Two-electron density-matrix bounds for quartet TiF, (9e, 9o)

The bond length is set to 1.77 Å. H is the Coulomb Hamiltonian of 9 electrons in the 9 natural orbitals of a ⁴A₂ CASSCF/def2-SVP solution, with 11 inner orbitals (7 a₁, 2 b₁, 2 b₂) kept full. This finite model is defined by its integrals in double precision, and its lower bounds say nothing about the continuum.

Orbitals (C2v labels; main atomic weights; outer means beyond the valence shells):
1 (a₁): σ on F; F 2p 86%
2 (b₁), 3 (b₂): F 2pπ
4 (a₁): Ti 4sσ
5 (a₁), 6 (a₂): Ti 3dδ
7 (b₁), 8 (b₂): outer F pπ
9 (a₁): partly outer F pσ

The determinant Φ with occupations |222111000⟩ and unpaired spins up lies at −947.7003 hartree. E is H's lowest quartet eigenvalue, in millihartree (mEh) from there, and −E will be called the correlation energy. How closely does each positivity condition bound E, and what does it forbid?

Energy bounds are rounded outwards (lower ones down, upper ones up). The gaps and percentages that follow come from the printed numbers, and are rounded down where marked ≥.

⟨H⟩ is linear in the one- and two-electron density matrices (the moments), so its minimum under conditions that every state obeys is a lower bound, here certified in interval arithmetic. The minimizing moments are called the optimum. With annihilators a, occupations n = a†a and their total N, ⟨B†B⟩ ≥ 0 for any linear combination B of monomials aa (D), a†a† (Q) or a†a (G). For aaa (T1) or a†aa (T2), the three-electron terms cancel in ⟨B†B + BB†⟩ ≥ 0. With S_z = S = 3/2, the sum rules are ⟨X(N↑ − 6)⟩ = ⟨X(N↓ − 3)⟩ = ⟨XS₊⟩ = 0 for X = 1 or a†a. They fix 15 ↑↑, 18 ↑↓ and 3 ↓↓ electron pairs, and 3, 18 and 15 hole pairs. The 1,279 distinct moments fill blocks of these sizes.
operators | A₁ | A₂ | B₁ | B₂
D, Q, ΔS_z = 0 | 25 | 16 | 20 | 20
D, Q, ΔS_z = ±1 | 8 | 8 | 10 | 10
G, ΔS_z = 0 | 50 | 32 | 40 | 40
G, ΔS_z = ±1 | 25 | 16 | 20 | 20
T1, ΔS_z = ±1/2 | 80 | 80 | 82 | 82
T1, ΔS_z = ±3/2 | 16 | 24 | 22 | 22
T2, ΔS_z = ±1/2 | 276 | 249 | 264 | 264
T2, ΔS_z = ±3/2 | 80 | 80 | 82 | 82

H couples Φ by V = 277 mEh to a function with occupations |211111110⟩ that lies Δ = 2753 above it, so those two alone reach about Δ/2 − √(V² + Δ²/4) = −28. Full CI (1,472 ⁴A₂ functions) gives a state Ψ with the leading weights |222111000⟩ 0.972, |211111110⟩ 0.0059, |112111101⟩ 0.0054, |121111011⟩ 0.0054, |202111200⟩ 0.0035, |220111020⟩ 0.0035 and occupations 1.981, 1.981, 1.981, 1.000, 1.000, 1.000, 0.019, 0.019, 0.019. Ψ proves E ≤ −97.417 and is numerically exact, so a lower bound's gap to that is its own slack. Among cheaper upper bounds, CISD (154 functions) gives −93.8, CISDT (610 functions) gives −94.4 and CISDTQ (1,165 functions) gives −97.339, with excitations counted by orbital occupations.

In the ladder, Pauli caps each spin orbital at one electron. An eigenvalue is the least value of a condition's mean square over B with coefficients of norm 1, and the last column has those below −10⁻⁵ of the next two conditions, at each optimum.
conditions | E ≥ | gap | gap over −E | seconds | eigenvalues
D | −6980 | 6882.583 | 7065% | 0.8 | Q −3.5, G −12
D+Pauli | −6785 | 6687.583 | 6865% | 0.7 | Q −1.0, G −6.4
DQ | −790 | 692.583 | 711% | 0.9 | G −1.5, T1 −0.39
DG | −102.04 | 4.623 | 4.7% | 1.4 | Q −0.011, T1 −0.011
DQG | −98.920 | 1.503 | 1.5% | 1.5 | T1 −0.00048, T2 −0.00051
DQG+T1 | −98.686 | 1.269 | 1.3% | 2.9 | T2 −0.00031
DQG+T2 | −97.629 | 0.212 | 0.22% | 19 | –
DQG+T1+T2 | −97.629 | 0.212 | 0.22% | 21 | –

D alone lets orbital 1 [σ on F] hold 3.64 electrons, and Pauli closes 2.8% of the D gap.

The D+Pauli optimum violates Q, for example on orbitals 5, 6 [Ti 3dδ]. For B = a†₅↑a†₆↑, B†B = (1−n₅↑)(1−n₆↑) = 1 − n₅↑ − n₆↑ + n₅↑n₆↑ has the rounded mean 0.000 in Ψ, but −1.000 in that optimum. In all, Q closes 90% of the D+Pauli gap. Imposing this inequality alone gives E ≥ −5899, or 15% of the gain from Q. All of Q on these 2 orbitals gives E ≥ −5486, or 22% of that gain.

The DQ optimum violates G, for example on orbitals 1 [σ on F] and 4 [Ti 4sσ]. For B = a†₄↑a₁↓, B†B = n₁↓(1−n₄↑) = n₁↓ − n₁↓n₄↑ has the rounded mean 0.000 in Ψ, but −0.555 in that optimum. In all, G closes 99.8% of the DQ gap. Imposing this inequality alone gives E ≥ −782, or 1.2% of the gain from G. All of G on these 2 orbitals gives E ≥ −776, or 2.0% of that gain.

The DG optimum violates Q, for example on orbitals 1 [σ on F] and 9 [partly outer F pσ]. Take B₁ = a†₉↑a†₉↓ and B₂ = a†₁↑a†₁↓.
rounded mean of | Ψ | DG
B₁†B₁ = (1−n₉↑)(1−n₉↓) = 1 − n₉↑ − n₉↓ + n₉↑n₉↓ | 0.9851 | 0.9859
B₂†B₂ = (1−n₁↑)(1−n₁↓) = 1 − n₁↑ − n₁↓ + n₁↑n₁↓ | 0.0036 | 0.0029
B₁†B₂ = a₉↓a₉↑a†₁↑a†₁↓ = a†₁↑a†₁↓a₉↓a₉↑ | −0.0579 | −0.0665
In the last column the cross term's size exceeds the Cauchy–Schwarz limit √(0.9859×0.0029) = 0.0535. For B = B₁ + 11B₂, ⟨B†B⟩ = 0.9859 + 121×0.0029 − 22×0.0665 = −0.1262, against 0.1469 in Ψ. In all, Q closes 67% of the DG gap. Imposing this 2×2 block alone gives E ≥ −101.88, or 5.1% of the gain from Q. All of Q on these 2 orbitals gives E ≥ −101.86, or 5.8% of that gain.

The DQG optimum violates T1, for example on orbitals 1 [σ on F] and 9 [partly outer F pσ]. For B = a₉↑a₁↓a₁↑ (braces are anticommutators), {B†, B} = n₁↑n₁↓n₉↑ + (1−n₁↑)(1−n₁↓)(1−n₉↑) = 1 − n₁↑ − n₁↓ − n₉↑ + n₁↑n₁↓ + n₁↑n₉↑ + n₁↓n₉↑ has the mean 0.0003 in Ψ, but −0.0003 in that optimum. In all, T1 closes 16% of the DQG gap. Imposing this inequality alone gives E ≥ −98.918, or 0.9% of the gain from T1. All of T1 on these 2 orbitals gives E ≥ −98.918, or 0.9% of that gain.

The DQG optimum violates T2, for example on orbitals 1 [σ on F], 2 [F 2pπ], 7 [outer F pπ] and 9 [partly outer F pσ]. Take B₁ = a†₂↑a₁↓a₁↑ and B₂ = a†₇↑a₉↑a₁↓.
rounded mean of | Ψ | DQG
{B₁†, B₁} = n₁↑n₁↓(1−n₂↑) + (1−n₁↑)(1−n₁↓)n₂↑ = n₂↑ + n₁↑n₁↓ − n₁↑n₂↑ − n₁↓n₂↑ | 0.01023 | 0.01037
{B₂†, B₂} = n₁↓(1−n₇↑)n₉↑ + (1−n₁↓)n₇↑(1−n₉↑) | 0.00639 | 0.00617
{B₁†, B₂} = −[n₁↓ + (1−n₁↓)]a†₁↑a†₇↑a₉↑a₂↑ = −a†₁↑a†₇↑a₉↑a₂↑ | 0.00771 | 0.00815
In the last column the cross term's size exceeds the Cauchy–Schwarz limit √(0.01037×0.00617) = 0.00800. For B = 3B₁ − 4B₂, ⟨B†B + BB†⟩ = 9×0.01037 + 16×0.00617 − 24×0.00815 = −0.00355, against 0.00927 in Ψ. In all, T2 closes 86% of the DQG gap. Imposing this 2×2 block alone gains next to nothing. All of T2 on these 4 orbitals gives E ≥ −98.905, or 1.2% of the gain from T2.

T2 closes 83% of the DQG+T1 gap. Its eigenvalue −0.00031 at that optimum belongs to B = 0.50 n₉↓a₁↓ + 0.33 a†₇↓a₉↓a₂↓ + 0.33 a†₈↓a₉↓a₃↓ + 0.25 a†₉↑a₉↓a₁↑ + 0.21 n₉↑a₁↓ + …

The optima's moments, here and above, are uncertified. In this selection, n with no arrow counts both spins, and S is an orbital's spin.
rounded mean of | Ψ | DQG+T1+T2 | DQG+T1 | DQG | DQ
n₁ | 1.981 | 1.981 | 1.981 | 1.981 | 1.496
n₂, n₃ | 1.981 | 1.980 | 1.980 | 1.980 | 1.475
n₄ | 1.000 | 1.000 | 1.000 | 1.000 | 1.038
n₅, n₆ | 1.000 | 1.000 | 1.000 | 1.000 | 1.000
n₇, n₈ | 0.019 | 0.020 | 0.020 | 0.020 | 0.508
n₉ | 0.019 | 0.019 | 0.019 | 0.019 | 0.500
a†₇↑a†₇↓a₂↓a₂↑ | −0.060 | −0.060 | −0.061 | −0.061 | −0.145
a†₉↑a†₉↓a₁↓a₁↑ | −0.058 | −0.058 | −0.059 | −0.059 | −0.167
a†₉↑a†₉↓a₂↓a₂↑ | −0.009 | −0.009 | −0.009 | −0.009 | −0.001
S₅·S₆ | 0.250 | 0.250 | 0.250 | 0.250 | 0.090
S₄·S₅ | 0.250 | 0.250 | 0.250 | 0.250 | 0.090

So −97.629 ≤ E ≤ −97.417. CISD provably holds at least 93.8/98.920 ≥ 94.8% of the correlation energy by DQG, and 93.8/97.629 ≥ 96.0% by DQG+T1+T2.